Bounds on the magnetization curve of the spin-1/2 Heisenberg antiferromagnet on the doubled simple cubic lattice, J = (1, 3/4)

Spins 1/2 sit on the infinite doubled simple cubic lattice (two copies, or layers, joined site by site). Its 3D cell has two sites (A1, A2), and A1(1,0,0) is A1 shifted by (1,0,0) cells. Each cell's seven bonds form two symmetry classes:
class 1, J₁ = 1: A1–A1(1,0,0), A1–A1(0,1,0), A1–A1(0,0,1), A2–A2(1,0,0), A2–A2(0,1,0), A2–A2(0,0,1) (in a layer, making separate nets)
class 2, J₂ = 3/4: A1–A2 (rungs, making dimers)
H = Σ J Sᵢ·Sⱼ − h Σ Sᶻᵢ counts each bond once, with ħ = 1. Bound the ground-state energy per site e at every h ≥ 0, and the field h* at which all spins become polarized.

Decimal bounds and ranges are rounded outwards (lower ends down, upper ends up). Gaps and the trial energy's size come from the rounded bounds.

Let c₁, c₂ be the mean of ⟨S·S⟩ over each class, and m that of ⟨Sᶻ⟩. Then e = 3c₁ + (3/8)c₂ − hm. A piece with total spin T has Tᶻ ≤ T, so any rising line under its levels, plotted against T, is an operator inequality in Tᶻ. Averaged over the piece's symmetry copies, it holds for these means in any state. S₁, S₂, … are a piece's spins as listed, and a sum of spins shares its letter with its quantum number.

The bond A1–A1(1,0,0) has levels −3/4, 1/4 at T = 0, 1, so c₁ ≥ max[−3/4, 2m − 3/4].
The bond A1–A2 likewise gives c₂ ≥ max[−3/4, 2m − 3/4].
(a) On the seven-arm star {A1, A2, A1(1,0,0), A1(−1,0,0), A1(0,1,0), A1(0,−1,0), A1(0,0,1), A1(0,0,−1)}, K = S₂+…+S₈ and T = S₁+K give S₁·K = (1/2)T(T+1) − (1/2)K(K+1) − 3/8. Its lowest level for each T is −3/4, −5/4, −7/4, −9/4, 7/4 at T = 0, 1, 2, 3, 4, and Tᶻ averages to 8m. So
  6c₁ + c₂ ≥ max[−9/4, 32m − 57/4].
(b) On the square {A1, A1(1,1,0), A1(1,0,0), A1(0,1,0)} (opposite corners first), K = S₁+S₂, L = S₃+S₄ and T = K+L give K·L = (1/2)T(T+1) − (1/2)L(L+1) − (1/2)K(K+1). Its lowest level for each T is −2, −1, 1 at T = 0, 1, 2, and Tᶻ averages to 4m. So
  4c₁ ≥ max[−2, 4m − 2, 8m − 3].

Minimizing e under these, with c₁ ≤ 1/4, c₂ ≤ 1/4 and |m| ≤ 1/2, gives a broken line:
h | optimal c₁, c₂ | optimal m | e ≥
0 to 3/4 | −5/12, 1/4 | 1/12 | −37/32 − (1/12)h
3/4 to 15/4 | −5/16, −3/8 | 3/16 | −69/64 − (3/16)h
15/4 to 27/4 | −1/4, −1/4 | 1/4 | −27/32 − (1/4)h
above 27/4 | 1/4, 1/4 | 1/2 | 27/32 − (1/2)h
As e is concave in h, and its slope is at least −1/2, only the corners need proof, each by a positive combination of the inequalities:
  h = 0: e = (1/8)(−c₂) + (1/2)(6c₁ + c₂) ≥ −1/32 − 9/8 = −37/32
  h = 3/4: e = (3/8)(6c₁ + c₂) + (3/4)(c₁ − m) ≥ −27/32 − 3/8 = −39/32
  h = 15/4: e = (3/8)(c₂ − 2m) + 3(c₁ − m) ≥ −9/32 − 3/2 = −57/32
  h = 27/4: e = 3(c₁ − 2m) + (3/8)(c₂ − 2m) ≥ −9/4 − 9/32 = −81/32

Trial states give upper bounds. In the cone state the spins have azimuth 0° at A1, 180° at A2, advancing by 180°, 180° and 180° per cell along the axes, and one polar angle θ. So e ≤ −(27/32) sin²θ + (27/32) cos²θ − (1/2)h cos θ, which is least at cos θ = (4/27)h, up to 1.
State 1 has all spins up: c₁ = 1/4, c₂ = 1/4 and m = 1/2, so e ≤ 27/32 − (1/2)h.

The pieces are added one at a time below. Gaps are relative to 0.843, the size of the trial energy at h = 0. The last column is what the inequalities allow once e is at most the trial energy, before that is rounded.
h | e ≥ from bonds | with (a) | with (b) | e ≤ | gap | m over its saturated value
0 | −2.532 | −1.157 | −1.157 | −0.843 (cone) | 37% | ≤ 0.50
1 | −2.532 | −1.323 | −1.266 | −0.880 (cone) | 46% | ≤ 0.58
2 | −2.532 | −1.514 | −1.454 | −0.991 (cone) | 55% | ≤ 0.65
3 | −2.532 | −1.728 | −1.641 | −1.177 (cone) | 55% | 0.01 to 0.73
4 | −2.532 | −1.942 | −1.844 | −1.436 (cone) | 48% | 0.14 to 0.80
5 | −2.532 | −2.157 | −2.094 | −1.769 (cone) | 39% | 0.25 to 0.88
6 | −2.532 | −2.371 | −2.344 | −2.177 (cone) | 20% | 0.36 to 0.95

Above h = 27/4 the lower bound equals the polarized state's energy, so h* ≤ 27/4 = 6.75. The cone is lower than that state up to h = 27/4. So h* = 27/4 exactly.